A copper complex with 7 nuclei, in a field

An electron spin 1/2 has H = 70 Sᶻ + Σ A S·I (model values, MHz) with 4 × ¹H (I = 1/2, A = 30), 2 × ¹⁴N (I = 1, A = 12) and 1 × ⁶³Cu (I = 3/2, A = −40). Bound the lowest energy E at M = Sᶻ + Σ Iᶻ = −4, 0 and 2.

Bounds are rounded outwards (lower ones down, upper ones up), and the pieces' minima and the coefficients in Hψ/ψ are rounded down. Gains and percentages come from the printed bounds.

A star of bonds has no sign problem, so by Perron–Frobenius each group's total spin K is maximal in the lowest state, K = (2, 2, 3/2). Give each a piece A S·K + βSᶻ − μm, with m = Sᶻ + Kᶻ. These sum to H − μM if Σβ = 70 + 2μ, and then E ≥ μM + the sum of their minima. Their lower Breit–Rabi levels are −A/4 − μm − ½√(A²(K+½)² + 2Aβm + β²), or AK/2 ± β/2 − μm in the stretched states m = ±(K+½). With μ = 0, β = (50, 20, 0) gives E ≥ −63.681 − 25.473 − 30.000 = −119.154 at every M.

Barta's bound is E ≥ min Hψ/ψ for any ψ > 0, with the off-diagonal elements made negative. View a group as 2K qubits with n up, and take ψ = Π zⁿ. To the diagonal energy, flip-flops add −Σ|A|z(2K − n)/2 with the electron up, and −Σ|A|n/(2z) with it down.

M = −4. The basis state Sᶻ = −1/2, Kᶻ = (0, −2, −3/2) gives E ≤ −(70 − 12×2 + 40×3/2)/2 = −53. With μ = −15 the minima are:
  A = 30, β = 58, at m = −3/2: −7.5 − 22.5 − ½√(75² − 5220 + 58²) ≥ −60.697
  A = 12, β = 23, at m = −3/2: −3 − 22.5 − ½√(30² − 828 + 23²) ≥ −37.758
  A = −40, β = −41, at m = −1: 10 − 15 − ½√(80² − 3280 + 41²) ≥ −39.645
So E ≥ −60.697 − 37.758 − 39.645 + 60 = −78.1. With z = (1.04, 0.256, 0.405), Hψ/ψ is at least:
  electron up, Σn = 1: −69.844 + 30.6n₁ + 7.536n₂ − 11.9n₃, least at (0, 0, 1): −81.744
  electron down, Σn = 2: −23 − 29.424n₁ − 29.438n₂ − 29.383n₃, least at (0, 2, 0): −81.876
So E ≥ −81.876 by Barta. Diagonalizing 9 states certifies [−72.6280, −72.6279], with ⟨Kᶻ⟩ ≈ (−0.56, −1.87, −1.29).

M = 0. The basis state Sᶻ = −1/2, Kᶻ = (2, 0, −3/2) gives E ≤ −(70 + 30×2 + 40×3/2)/2 = −95. With μ = −6 the minima are:
  A = 30, β = 39, at m = 3/2: −7.5 + 9 − ½√(75² + 3510 + 39²) ≥ −50.114
  A = 12, β = 39, at m = −1/2: −3 − 3 − ½√(30² − 468 + 39²) ≥ −28.097
  A = −40, β = −20, at m = −1: 10 − 6 − ½√(80² − 1600 + 20²) ≥ −32.056
So E ≥ −50.114 − 28.097 − 32.056 = −110.267. With z = (1.6, 1.6, 1), Hψ/ψ is at least:
  electron up, Σn = 5: −171.4 + 39n₁ + 15.6n₂, least at (0, 2, 3): −140.2
  electron down, Σn = 6: −23 − 24.375n₁ − 9.75n₂, least at (4, 2, 0): −140
So E ≥ −140.2 by Barta. Diagonalizing 32 states certifies [−104.500, −104.499], with ⟨Kᶻ⟩ ≈ (1.61, 0.16, −1.36).

M = 2. The basis state Sᶻ = −1/2, Kᶻ = (2, 2, −3/2) gives E ≤ −(70 + 30×2 + 12×2 + 40×3/2)/2 = −107. With μ = −3 the minima are:
  A = 30, β = 53.1, at m = 3/2: −7.5 + 4.5 − ½√(75² + 4779 + 53.1²) ≥ −60.497
  A = 12, β = 21.7, at m = 3/2: −3 + 4.5 − ½√(30² + 781.2 + 21.7²) ≥ −21.696
  A = −40, β = −10.8, at m = −2 (stretched): −30 + 5.4 − 6 ≥ −30.600
So E ≥ −60.497 − 21.696 − 30.600 − 6 = −118.793. With z = (2.1, 6.8, 1), Hψ/ψ is at least:
  electron up, Σn = 7: −326.2 + 46.5n₁ + 46.8n₂, least at (4, 0, 3): −140.2
  electron down, Σn = 8: −23 − 22.143n₁ − 6.883n₂, least at (4, 4, 0): −139.104
So E ≥ −140.2 by Barta. Diagonalizing 24 states certifies [−113.3800, −113.3799], with ⟨Kᶻ⟩ ≈ (1.92, 1.98, −1.43).

Each bound's distance from the upper end of E's enclosure, relative to that end's gain below the basis state. The last two bounds optimize a log ψ that is quadratic in the n's:
M | gain | pieces | Barta | quadratic, lower | quadratic, upper
−4 | 19.6279 | 28% | 47% | −72.6280 (<0.01%) | −72.6279 (<0.01%)
0 | 9.499 | 61% | 376% | −106.39 (20%) | −104.399 (1.1%)
2 | 6.3799 | 85% | 420% | −113.426 (0.72%) | −113.3759 (0.063%)